A sum of squares for a Heisenberg magnet on an infinite sawtooth chain

Site i has spin sᵢ and spin vector Sᵢ (ħ = 1). H is the sum of h over all shifts of the site numbers by multiples of 2. Enclose the ground-state energy per cell, e₀, for
  (a) h = −S₁·S₂ + 2S₁·S₃ + 3S₂·S₃, with all spins 1/2
  (b) h = S₁·S₂ + 2S₁·S₃ + 3S₂·S₃, with all spins 1/2

Bounds are rounded outwards (lower ones down, upper ones up). Percentages come from the rounded numbers as printed.

(a) The aim is to write the energy as a constant plus squares A†A, whose means cannot be negative. Write [i j] for 4Sᵢ·Sⱼ. For spins ½, [i j]² = 3 − 2[i j] and [i j][j k] + [j k][i j] = 2[i k]. H is unchanged by shifts. Average the ground state over them, and write ≃ between operators that then have equal means. Let K = 4h = −[1 2] + 2[1 3] + 3[2 3], and take
  A₁ = 12 + [1 4] + 3[2 4] + 3[4 5]
    A₁² = 201 + 22[1 4] + 54[2 4] + 54[4 5] + 6[1 2] + 6[1 5] + 18[2 5] ≃ 201 + 22[1 4] + 54[2 4] + 54[2 3] + 6[1 2] + 6[1 5] + 18[2 5]
  A₂ = 10 + [1 3] + 3[2 3] − [3 4] + [3 5]
    A₂² = 136 + 18[1 3] + 42[2 3] − 22[3 4] + 18[3 5] + 6[1 2] − 2[1 4] + 2[1 5] − 6[2 4] + 6[2 5] − 2[4 5] ≃ 136 + 36[1 3] + 40[2 3] − 16[1 2] − 2[1 4] + 2[1 5] − 6[2 4] + 6[2 5]
  A₃ = 6[2 5] + 4[3 5] + [4 5]
    A₃² = 159 − 72[2 5] + 48[2 3] + 12[2 4] − 32[3 5] + 8[3 4] − 2[4 5] ≃ 159 − 72[2 5] + 46[2 3] + 12[2 4] − 32[1 3] + 8[1 2]
Let W = A₁² + 11A₂² + A₃², and compare it with the energy term by term:
operator | coefficient in W | in 180K
[1 2] | 6 + 11·(−16) + 8 = −162 | −180
[1 3] | 11·36 − 32 = 364 | 360
[2 3] | 54 + 11·40 + 46 = 540 | 540
[1 4] | 22 + 11·(−2) = 0 | 0
[2 4] | 54 + 11·(−6) + 12 = 0 | 0
[1 5] | 6 + 11·2 = 28 | 0
[2 5] | 18 + 11·6 − 72 = 12 | 0
1 | 201 + 11·136 + 159 = 1856 | 0
So 180K ≃ W − 1856 − 18[1 2] − 4[1 3] − 28[1 5] − 12[2 5]. As ⟨W⟩ ≥ 0 and each bracket is −3 or 1, 4e₀ ≥ (−1856 − 18 − 4 − 28 − 12)/180 = −959/90 ≥ −10.6556.

For an upper bound, take the state, repeated every two sites, with
  the singlet S₂·S₃ = −3/4
A bond between separate factors of the state gives ⟨Sᵢᶻ⟩⟨Sⱼᶻ⟩. This gives ⟨h⟩ = 3·(−3/4) = −9/4 = −2.25.

Hence −2.6639 ≤ e₀ ≤ −2.25, a gap of 18% of the trial energy's depth below the spectrum's mean (at 0). A ring of 12 sites gives −2.534 (uncertified).

(b) Average as before. Let K = 4h = [1 2] + 2[1 3] + 3[2 3], and take
  A₁ = 10 + [1 3] + 3[2 3] + [3 4] + [3 5]
    A₁² = 136 + 18[1 3] + 42[2 3] + 18[3 4] + 18[3 5] + 6[1 2] + 2[1 4] + 2[1 5] + 6[2 4] + 6[2 5] + 2[4 5] ≃ 136 + 36[1 3] + 44[2 3] + 24[1 2] + 2[1 4] + 2[1 5] + 6[2 4] + 6[2 5]
  A₂ = [1 4] + [1 5]
    A₂² = 6 − 2[1 4] + 2[4 5] − 2[1 5] ≃ 6 − 2[1 4] + 2[2 3] − 2[1 5]
  A₃ = [2 4] + [2 5]
    A₃² = 6 − 2[2 4] + 2[4 5] − 2[2 5] ≃ 6 − 2[2 4] + 2[2 3] − 2[2 5]
Let W = A₁² + A₂² + 3A₃²:
operator | in W | in 18K
[1 2] | 24 | 18
[1 3] | 36 | 36
[2 3] | 44 + 2 + 3·2 = 52 | 54
[1 4] | 2 − 2 = 0 | 0
[1 5] | 2 − 2 = 0 | 0
[2 4] | 6 + 3·(−2) = 0 | 0
[2 5] | 6 + 3·(−2) = 0 | 0
1 | 136 + 6 + 3·6 = 160 | 0
So 18K ≃ W − 160 − 6[1 2] + 2[2 3]. Thus 4e₀ ≥ (−160 − 6 − 6)/18 = −86/9 ≥ −9.5556.

For an upper bound, take the state, repeated every two sites, with
  the singlet S₂·S₃ = −3/4
This gives ⟨h⟩ = 3·(−3/4) = −9/4 = −2.25.

Hence −2.3889 ≤ e₀ ≤ −2.25, a gap of 6.2% of the trial energy's depth below the spectrum's mean (at 0). A ring of 12 sites gives −2.291.